Lower bounds from smaller clusters, for charges (+3, +3, −2, −2) of masses (1.5, 1.5, 1, 1) in a plane

Four point charges move in a continuous plane, with H = Σ pᵢ²/2mᵢ + Σᵢ<ⱼ qᵢqⱼ/rᵢⱼ and ħ = 1. Particles 1 to 4 have charges +3, +3, −2, −2 and masses 1.5, 1.5, 1, 1. E is the bottom of the spectrum, at zero total momentum, with identical particles symmetric in space. Labels such as 13 name groups of particles. Bound E by splitting H.

Bounds are rounded outwards (lower ones down, upper ones up). Gaps, and percentages of them, come from the printed numbers.

If H is split into pieces, E is at least the sum of their ground energies. An attraction −g/r with kinetic energy νk²/2, where the momentum k is conjugate to the separation, has the ground energy −2g²/ν. An isolated pair has ν = 1/mᵢ + 1/mⱼ:
attracting pairs | g | ν | energy alone
13, 14, 23, 24 | 6 | 5/3 | −43.2

Drop the repulsions (12, 34) and divide each particle's kinetic energy equally among its attractions. Rounded down, the pairs get ν₁₃ = ν₁₄ = ν₂₃ = ν₂₄ = 5/6, so E ≥ −2[4 × 36/(5/6)] = −345.60. Tuning the shares was found to gain under 1%.

At zero total momentum p₁ can be eliminated, and any combination Σcₙpₙ with cⱼ − cᵢ = 1 (and c₁ = 0) is conjugate to the separation of i and j. A semidefinite program picks
k₁₃ = 0.526p₂ + p₃ + 0.356p₄, ν₁₃ = 1.204
k₁₄ = 0.526p₂ + 0.356p₃ + p₄, ν₁₄ = 1.204
k₂₃ = −0.526p₂ + 0.474p₃ − 0.169p₄, ν₂₃ = 1.204
k₂₄ = −0.526p₂ − 0.169p₃ + 0.474p₄, ν₂₄ = 1.204
To three decimals, Σνk² is 1.332p₂² + 1.661p₃² + 1.661p₄² + 1.331p₂·p₃ + 1.331p₂·p₄ + 1.329p₃·p₄, and twice the kinetic energy is 1.333p₂² + 1.667p₃² + 1.667p₄² + 1.333p₂·p₃ + 1.333p₂·p₄ + 1.333p₃·p₄. Unrounded, the latter minus the former is positive semidefinite. So E ≥ −2[4 × 36/1.204] ≥ −239.21.

A triple can also keep part of a repulsion. Each takes a positive part of the kinetic form, which fixes its three ν (rounded here, with their shares of the isolated values; the rest of each is spent in triples that lack that pair). Its energy is at least inf (hφ)/φ for its Hamiltonian h and any φ > 0 (Barta). Here log φ is a polynomial of 255 terms in compactified distances, and Bernstein expansions verify the infimum. With optimized shares:
134 (and likewise 234): potential −1.86/r₁₃ − 1.86/r₁₄ + 2/r₃₄, with ν₁₃ = 0.4973 (30%), ν₁₄ = 0.4973 (30%), ν₃₄ = 0.0892 (4.5%). Its pair 13 alone would have −13.91, and the triple is above −16.300.
123 (and likewise 124): potential −4.14/r₁₃ − 4.14/r₂₃ + 4.5/r₁₂, with ν₁₃ = 1.087 (65%), ν₂₃ = 1.087 (65%), ν₁₂ = 0.225 (17%). Its pair 13 alone would have −31.54, and the triple is above −36.464.
So E ≥ −2 × 16.300 − 2 × 36.464 ≥ −105.53.

From above, 200 correlated Gaussians give E ≤ −90.55, in ball arithmetic. Relative to that energy:
pieces | E ≥ | gap | seconds
pairs, equal shares | −345.60 | 282% | –
pairs, mixed momenta | −239.21 | 164% | 0.02
triples | −105.53 | 17% | 86
Thus −105.53 ≤ E ≤ −90.55, from the row for triples. Triples close 90% of the gap that pairs leave.

The rest is uncertified. The triples' own trial energies add up to −104.71, so up to about 5.5% of their gap comes from bounding them, and the rest from the splitting. With the repulsions dropped, the best triples would give about −229. In the Gaussian state the repulsion is 45.1 (12) and 24.8 (34), or 47% of the pairs' gap of 148.66. Each triple's mean in that state exceeds its bound. The last column is the loss, relative to |E|, of the best splitting without that triple and its copies.
triple | mean | excess, over all copies | loss without it
134 (×2) | −12.182 | 8.236 | 29%
123 (×2) | −33.096 | 6.736 | 86%

The relaxations' optimal ⟨1/r⟩, beside the Gaussian state's:
pairs | coupling | pairs' optimum | triples' optimum | Gaussians
12 | +9 | dropped | 4.8 | 5.01
13, 14, 23, 24 | −6 | 19.9 | 11 | 10.5
34 | +4 | dropped | 4.9 | 6.19